Effective mass along ∇x from the ground state's density, in a tetragonal lattice with space group P4̄2₁m

In the infinite continuum, H = −∇² + (∇²√ρ)/√ρ has ground state √ρ, where

ρ = 1 − 0.15 C₁ + 0.25 C₂ − 0.8 C₃
C₁ = cos z
C₂ = cos x sin z − cos y sin z
C₃ = sin x sin y sin z

The coordinates are the phases of the reciprocal basis vectors, in which ∇² = ∂x² + ∂y² + 0.75∂z². For small k along ∇x the lowest band is φ|k|². Bound φ = m/m*, which is also a mean-field condensate's superfluid fraction at this density.

Bounds are rounded outwards (lower ones down, upper ones up). Percentages come from the printed numbers.

For periodic u, the state √ρ exp(iκ(x + u)) has energy κ²J, where J = ⟨ρ|∇(x + u)|²⟩ is a mean over the cell. The best u is exact to order κ², so φ = min J. Subdividing the cell proves 0.1 ≤ ρ ≤ 1.9, so φ ≥ 0.1. By Cauchy–Schwarz, any conserved current also gives a lower bound. A uniform one gives φ ≥ 1/⟨1/ρ⟩ ≥ 0.82, and straight streamlines (Leggett) the mean of each line's harmonic mean, φ ≥ 0.88. At fixed x, ρ averages to 1, so no u(x) improves on φ ≤ 1.

Any u has a residual r = ∇·ρ∇(x + u), and correcting it would lower J by exactly ⟨r (−∇·ρ∇)⁻¹ r⟩. Replacing ρ there by its extremes puts the minimum between J − R/0.1 and J − R/1.9, where R = ⟨r (−∇²)⁻¹ r⟩. These 16 waves are needed, with −∇²f = tf:

wave | t | mean square
f₁ = sin x sin z | 1.75 | 1/4
f₂ = cos x sin y sin z | 2.75 | 1/8
f₃ = sin y | 1 | 1/2
f₄ = sin x cos y | 2 | 1/4
f₅ = sin 2x | 4 | 1/2
f₆ = sin x sin 2z | 4 | 1/4
f₇ = sin y cos 2z | 4 | 1/4
f₈ = cos 2x sin y | 5 | 1/4
f₉ = cos x sin 2y | 5 | 1/4
f₁₀ = cos x sin y sin 2z | 5 | 1/8
f₁₁ = sin x cos y cos 2z | 5 | 1/8
f₁₂ = sin 2x cos 2z | 7 | 1/4
f₁₃ = sin 2x cos 2y | 8 | 1/4
f₁₄ = cos 2x sin y cos 2z | 8 | 1/8
f₁₅ = cos x sin 2y cos 2z | 8 | 1/8
f₁₆ = sin 2x cos 2y cos 2z | 11 | 1/8

∇x·∇C₁ = 0, ∇x·∇C₂ = −f₁ and ∇x·∇C₃ = f₂. So u = 0 has r = −0.25 f₁ − 0.8 f₂ and R = 0.25²×(1/4)/1.75 + 0.8²×(1/8)/2.75 ≈ 0.03802, giving 0.619 ≤ φ ≤ 0.980, which gains nothing from below. Next vary u in f₁ and f₂.

−∇·(C₁∇f₁) = (5/4) f₆
−∇·(C₂∇f₁) = −(1/2) f₄ + (1/2) f₅ + (5/4) f₁₁ − (7/8) f₁₂
−∇·(C₃∇f₁) = −(3/8) f₇ − (1/2) f₈ + (7/8) f₁₄
−∇·(C₁∇f₂) = (7/4) f₁₀
−∇·(C₂∇f₂) = (1/4) f₃ − (5/8) f₇ + (3/4) f₈ − (3/4) f₉ − (9/8) f₁₄ + (9/8) f₁₅
−∇·(C₃∇f₂) = (1/4) f₅ − (7/16) f₁₂ − (1/2) f₁₃ + (11/16) f₁₆

With coefficients c₁ and c₂, J = 1 + 0.125 c₁ + 0.2 c₂ + 0.4375 c₁² + 0.34375 c₂². Near its minimum, u = −0.14 f₁ − 0.29 f₂ has J ≈ 0.9620 and
r = −0.005 f₁ − 0.0025 f₂ + 0.018125 f₃ − 0.0175 f₄ − 0.0405 f₅ − 0.02625 f₆ − 0.0033125 f₇ + 0.110375 f₈ − 0.054375 f₉ − 0.076125 f₁₀ + 0.04375 f₁₁ + 0.070875 f₁₂ + 0.116 f₁₃ − 0.1795625 f₁₄ + 0.0815625 f₁₅ − 0.1595 f₁₆.
Then R ≈ 0.002902 (its largest parts being 21% from f₈, 17% from f₁₄ and 14% from f₁₃), so 0.932 ≤ φ ≤ 0.961. The best u has the symmetry of ∇x·∇ρ, and all such waves up to a cutoff give:

symmetrized waves in u | J ≤ | φ ≥ | φ ≤ | width/(1 − φ) | time
6 with t ≤ 2.75 | 0.962 | 0.934 | 0.961 | 64% | 5 ms
15 with t ≤ 5 | 0.961 | 0.943 | 0.960 | 41% | 1 ms
33 with t ≤ 9 | 0.9591 | 0.9529 | 0.9588 | 14% | 1 ms
76 with t ≤ 16 | 0.9584 | 0.9571 | 0.9583 | 2.9% | 13 ms
168 with t ≤ 26.75 | 0.95818 | 0.95795 | 0.95816 | 0.50% | 17 ms
374 with t ≤ 45.75 | 0.958134 | 0.958107 | 0.958133 | 0.062% | 38 ms
496 with t ≤ 55 | 0.958131 | 0.958118 | 0.958130 | 0.029% | 74 ms

So 1.043699 ≤ m*/m ≤ 1.043713. Second order in ρ − 1 gives 1 − 0.03802, which is provably too high, by about 9.2% of 1 − φ. Along ∇z, φ lies in [0.9496, 0.9497], so that direction is heavier.

Changing the modulation gives:

ρ | second order | certified φ
1 − 0.075 C₁ + 0.125 C₂ − 0.4 C₃ | 0.9905 | [0.9903, 0.9904]
1 + 0.25 C₂ − 0.8 C₃ | 0.9620 | [0.9584, 0.9585]
1 − 0.15 C₁ − 0.8 C₃ | 0.9709 | [0.9688, 0.9689]
1 − 0.15 C₁ + 0.25 C₂ | 0.9911 | [0.9908, 0.9909]